A moment hierarchy for spins 1/2 on a polyhedron of 10 triangles, 3 quadrilaterals and 6 pentagons

All 19 sites have spin s = 1/2. H = Σ J Sᵢ·Sⱼ over 36 bonds:
J = 1 on the path 1–2–…–19, 1–4, 1–9, 2–4, 2–11, 2–13, 3–6, 4–6, 4–9, 5–9, 6–14, 7–15, 8–19, 10–19, 12–16, 12–17, 15–18, 16–18, 17–19
It has 524,288 states and 6 site symmetries. Enclose its ground-state energy E₀.

Bounds are rounded outwards (lower ones down, upper ones up). Gaps and percentages come from the printed bounds.

Luttinger–Tisza. As a matrix, J + diag(μ) ⪰ 0 for μ = 2 on {1,3,5}, 2.76 on {2,6,9}, 1.5 on {4}, 2.66 on {7,8,10,11,13,14}, 2.95 on {12,15,19} and 1.98 on {16,17,18}. Then H + ½Σ μSᵢ² is a sum of squares, and E₀ ≥ −½Σ μ s(s+1) = −½(3×2×0.75 + 3×2.76×0.75 + 1.5×0.75 + 6×2.66×0.75 + 3×2.95×0.75 + 3×1.98×0.75) ≥ −17.4488. With s² instead, unentangled states have ⟨H⟩ ≥ −5.8163.

Or split H into solvable pieces and their symmetry images, and add up the minima. S(A) sums the spins on the sites A:
  0.5 S₂·S(1,3,11,13) ≥ −0.5×(1/2)×(2 + 1) = −0.75; likewise S₆·S(3,5,7,14) and S₉·S(1,5,8,10)
  0.5 S₇·S(6,8,15) ≥ −0.5×(1/2)×(3/2 + 1) = −0.625 [6 images]
  0.25 S(1,2,4)² ≥ 0.25×(1/2)×(3/2) = 0.1875; likewise S(1,4,9)², S(2,3,4)², S(3,4,6)², S(4,5,6)² and S(4,5,9)²
  0.5 S₁₂·S(11,13) ≥ −0.5×(1/2)×(1 + 1) = −0.5; likewise S₁₅·S(7,14) and S₁₉·S(8,10)
  0.5 S(12,16,17)² ≥ 0.5×(1/2)×(3/2) = 0.375; likewise S(15,16,18)² and S(17,18,19)²
Pairs in several pieces get their full J: 2×0.5 = 1 on 1–2, 1–4, 2–4, 2–11, 7–8, 7–15 (and pairs equivalent by symmetry). Subtract the squares' s(s+1) terms, 9×0.75 = 6.75. So E₀ ≥ −3×0.75 − 6×0.625 + 6×0.1875 − 3×0.5 + 3×0.375 − 6.75 = −12. Luttinger–Tisza's optimum would make 0.5 S₂·S(1,3,11,13) ≈ −1.14, below its minimum.

Singlets on 1–2, 4–5, 6–14, 7–15, 8–9, 10–11, 12–13, 16–18, 17–19 give E₀ ≤ −9×0.75 = −6.75.

Matrix-product states of spin 1/2 keeping 10, 30, 100 and 252 multiplets (4 s) certify E₀ ≤ −9.3771, −9.4823, −9.4928 and −9.4928. From below, minimize ⟨H⟩ over moments that obey ⟨O†O⟩ ≥ 0 for O in a growing span of operators, and two commutator conditions that any ground state meets. Quadratics are Sᵢ·Sⱼ, Sᵢ×Sⱼ and the symmetric traceless tensors SᵢᵃSⱼᵇ. Gaps are relative to the best trial energy, −9.4928:
  the identity and the 19 spins, which is Luttinger–Tisza with the best μ (37 moments, <0.1 s): E₀ ≥ −17.4464, gap 84%
  + quadratics on the 36 bonds (308 moments, 0.2 s): E₀ ≥ −10.5906, gap 12%
  + quadratics on 99 pairs within distance 2 (1576 moments, 3 s): E₀ ≥ −10.3417, gap 8.9%
  + ⟨[H, Sᵢ·Sⱼ×Sₖ]⟩ = 0 on connected sites (1576 moments, 3 s): E₀ ≥ −10.3366, gap 8.9%
  + ⟨[O†, [H, O]]⟩ ≥ 0 on bonds (1576 moments, 4 s): E₀ ≥ −10.2461, gap 7.9%
So −0.53927 ≤ E₀/19 ≤ −0.49962. Entanglement gains at least −5.8163 + 9.4928 = 3.6765, and the enclosure's width, 0.7533, is 20% of that.

The quadratics gain 7.1047 in reaching −10.3417. That bound falls to −10.4320 (1% of the gain lost) without Sᵢ·Sⱼ, falls to −10.5650 (3% of the gain lost) without Sᵢ×Sⱼ and falls to −10.3623 (under 1% of the gain lost) without the tensors.

Uncertified mean ⟨Sᵢ·Sⱼ⟩ in the last relaxation (trial state in brackets), for 45 of the 171 pairs:
  distance 1: −0.298 (−0.235) on 6 pairs like 1–2, −0.376 (−0.375) on 3 pairs like 1–4, 0.072 (0.055) on 3 pairs like 2–4, −0.343 (−0.353) on 6 pairs like 2–11, −0.379 (−0.290) on 3 pairs like 7–8, −0.385 (−0.380) on 6 pairs like 7–15, −0.218 (−0.191) on 6 pairs like 12–16
  distance 2: 0.178 (0.159) on 3 pairs like 1–3
  distance 3: −0.084 (−0.066) on 6 pairs like 1–7
  distance 4: 0.060 (0.046) on 3 pairs like 1–15
The pieces' gap of 26% arises as the trial state's unrounded correlations give 0.5 S₂·S(1,3,11,13) ≈ −0.59 against −0.75, 0.5 S₇·S(6,8,15) ≈ −0.51 against −0.625, 0.25 S(1,2,4)² ≈ 0.29 against 0.1875, 0.5 S₁₂·S(11,13) ≈ −0.38 against −0.5 and 0.5 S(12,16,17)² ≈ 0.51 against 0.375.

With ⟨H⟩ at most the trial energy, quadratics and commutators certify that in any ground state ⟨Sᵢ·Sⱼ⟩, averaged over the 3 pairs like 2–4, is in [−0.404, 0.235], which leaves its sign open. Likewise S(S+1) ≤ 8.8, so the total spin is at most 5/2.